Making a bootstrap see the offset charge of a Cooper-pair box with Josephson energy −8 cos φ + 2 sin 4φ

An island has H = 4(n − g)² + V in units of e²/2C, with V = −8 cos φ + 2 sin 4φ and offset charge g = 0.5. The phase has period 2π, and n = −i d/dφ counts Cooper pairs, with no cut-off. Bound the ground energy E₀.

Bounds, including those on ε and the shift, are rounded outwards (lower ones down, upper ones up). Gaps and percentages come from the printed numbers.

The charging energy is 4n² − 4n + 1. With u = exp(iφ), n − g has the same commutators as n, so squares alone can't prove more than the ground energy at g = 0. But charges are integers, which makes P = n(n − 1) nonnegative.

The bound that ignores the offset is min ε, where ε is the local energy of any exp F at g = 0. Take
  F = 0.72 cos φ − 0.03 sin 4φ
  ∂F = −0.72 sin φ − 0.12 cos 4φ
  ε = −1.0656 − 5.12 cos φ + 1.0368 cos 2φ + 0.3456 sin 3φ + 0.08 sin 4φ − 0.3456 sin 5φ − 0.0288 cos 8φ
A sum of squares proves ε ≥ −5.28, so E₀ ≥ −5.28. With more harmonics,
  F = 1.15 cos φ − 0.06 cos 2φ − 0.02 sin 3φ − 0.02 sin 4φ
  ε = −2.6938 − 2.8672 cos φ − 0.0288 sin φ + 1.685 cos 2φ + 0.2376 sin 2φ − 0.552 cos 3φ − 0.352 sin 3φ + 0.0288 cos 4φ + 0.444 sin 4φ − 0.3392 sin 5φ − 0.0072 cos 6φ + 0.0384 sin 6φ − 0.0192 cos 7φ − 0.0128 cos 8φ
Now ε ≥ −4.59, so E₀ ≥ −4.59.

Level L imposes ⟨O†O⟩ ≥ 0 on products of up to L of V's exponentials, or up to L − 1 and one charge, and ⟨O†PO⟩ ≥ 0 on products of up to L − 1. The duals are checked exactly. The gap is the distance to the best upper bound, relative to the shift E₀(g) − E₀(0) ≈ 0.0212.

L | free moments | lower bound without P | with P | gap | seconds
1 | 18 | −5.283 | −5.283 | 47 | 0.03
2 | 62 | −4.318 | −4.313 | 0.84 | 0.3
3 | 110 | −4.316413 | −4.295259 | 0.0010 | 3
4 | 158 | −4.316409770 | −4.295237517 | 1.9×10⁻⁷ | 11

A trial state with |n| ≤ 30 gives E₀ ≤ −4.295237513. At g = 0, the last bound without P and a similar trial state put E₀(0) in [−4.316409770, −4.316409764], so the shift lies in [0.021172247, 0.021172257]. At level 2 the heaviest term with P is about 0.42 O†PO, with O ≈ 0.6 + i − 0.2u − 0.3iu − 0.2u⁻¹ − 0.3iu⁻¹, rounded to tenths and without any smaller terms.

kept at level 3 (selected cases) | lower bound | part of the full gain
no P | −4.31642 | 0%
only ⟨P⟩ ≥ 0 | −4.31642 | 0%
⟨O†PO⟩ with up to one exponential | −4.31157 | 22.9%
everything | −4.29526 | 100%

The last optimum without P has ⟨n⟩ = g and ⟨n(n − 1)⟩ = 0.18, so ⟨P⟩ ≥ 0 by itself doesn't exclude it.

As the offset varies:

g | E₀, from level 3 and a trial state
0.1 | [−4.314454, −4.314407]
0.2 | [−4.309205, −4.309147]
0.3 | [−4.302675, −4.302604]
0.4 | [−4.297312, −4.297279]